Building the Kantorovich potential of three electrons on 7 sites of a diamond lattice

A finite lattice model has three electrons, at most one per site. With coordinates in units of 1/√3, the sites are A (2,0,0), B (1,1,1), C (3,3,1), D (0,0,2), E (2,2,2), F (3,1,3), G (1,3,3). The Coulomb pair energy 36/r is rounded to w = 36, 22, 19, 14 at squared distances r² = 1, 8/3, 11/3, 19/3. The mean occupations are ρ = A 0.2, B 0.6, C 0.2, D 0.7, E 0.4, F 0.2, G 0.7. A plan is a mixture of configurations (lists of occupied sites) with these means, and V is the least mean repulsion of any plan. No quantum state with these occupations has less.

The pair energies are
   B  C  D  E  F  G
A 36 19 22 22 19 14
B    22 36 36 22 22
C       14 36 22 22
D          22 19 19
E             36 36
F                22

Given any potential u on the sites, call a configuration's repulsion minus its sum of u its net energy. If c is the lowest of the 35 net energies, averaging gives V ≥ c + Σ u_i ρ_i. Start from the potential of ρ less the one unit of charge nearest the site (its own first), rounded: u = A 37, B 57, C 38, D 44, E 59, F 41, G 42. The lowest are ADE, BFG, with c = 66 − 37 − 44 − 59 = −74, so V ≥ −74 + 141.2 = 67.2.

If every lowest configuration has at most k electrons in a set S, but ρ(S) > k, raising u on S by δ gains δ(ρ(S) − k), until a fuller configuration ties. Each step scans many sets for an S with a large gain. It lists the configurations that are lowest, then one that ties with them soonest and its present net energy.
1. S = BDEG has ρ = 2.4 but gets 2 from ADE, BFG. DEG has 3 there, at 77 − 44 − 59 − 42 = −68, so δ = 6. Now u = (37, 63, 38, 50, 65, 41, 48), c = −86, V ≥ 69.6.
2. S = BCD has ρ = 1.5 but gets 1 from ADE, BFG, DEG. BDE has 2 there, at 94 − 63 − 50 − 65 = −84, so δ = 2. Now u = (37, 65, 40, 52, 65, 41, 48), c = −88, V ≥ 70.6.
3. S = CDF has ρ = 1.1 but gets 1 from ADE, BDE, BDG, BFG, DEG. BCD has 2 there, at 72 − 65 − 40 − 52 = −85, so δ = 3. Now u = (37, 65, 43, 55, 65, 44, 48), c = −91, V ≥ 70.9.
4. S = ABCEG has ρ = 2.1 but gets 2 from ADE, BCD, BDE, BDG, BFG, CDE, CDG, DEG. BCG has 3 there, at 66 − 65 − 43 − 48 = −90, so δ = 1. Now u = (38, 66, 44, 55, 66, 44, 49), c = −93, V ≥ 71.

The lowest configurations can now be mixed into ρ, and such a plan attains the bound:
probability | configuration | repulsion | sum of u
0.2 | ADE | 22 + 22 + 22 = 66 | 159
0.2 | BDG | 36 + 22 + 19 = 77 | 170
0.2 | BFG | 22 + 22 + 22 = 66 | 159
0.2 | DEG | 22 + 19 + 36 = 77 | 170
0.1 | BCD | 22 + 36 + 14 = 72 | 165
0.1 | BCG | 22 + 22 + 22 = 66 | 159
Hence V = 0.2·66 + 0.2·77 + 0.2·66 + 0.2·77 + 0.1·72 + 0.1·66 = 71, which is 22.89 below the mean field, Σ_{i<j} w_ij ρ_i ρ_j = 93.89. Relative to that 22.89, the gap was 17% initially, 6.1% after step 1, 1.7% after step 2 and 0.44% after step 3.

A state with this density exceeds V by its mean net energy above c. The next configurations are BCF (5 above), BDF (5 above), CDF (5 above), DEF (5 above), DFG (5 above) and ADG (6 above), which ties with one other. So any state with this density, quantum or classical, whose repulsion is at most 71.5 has at least 90% of its probability on the nine lowest ones.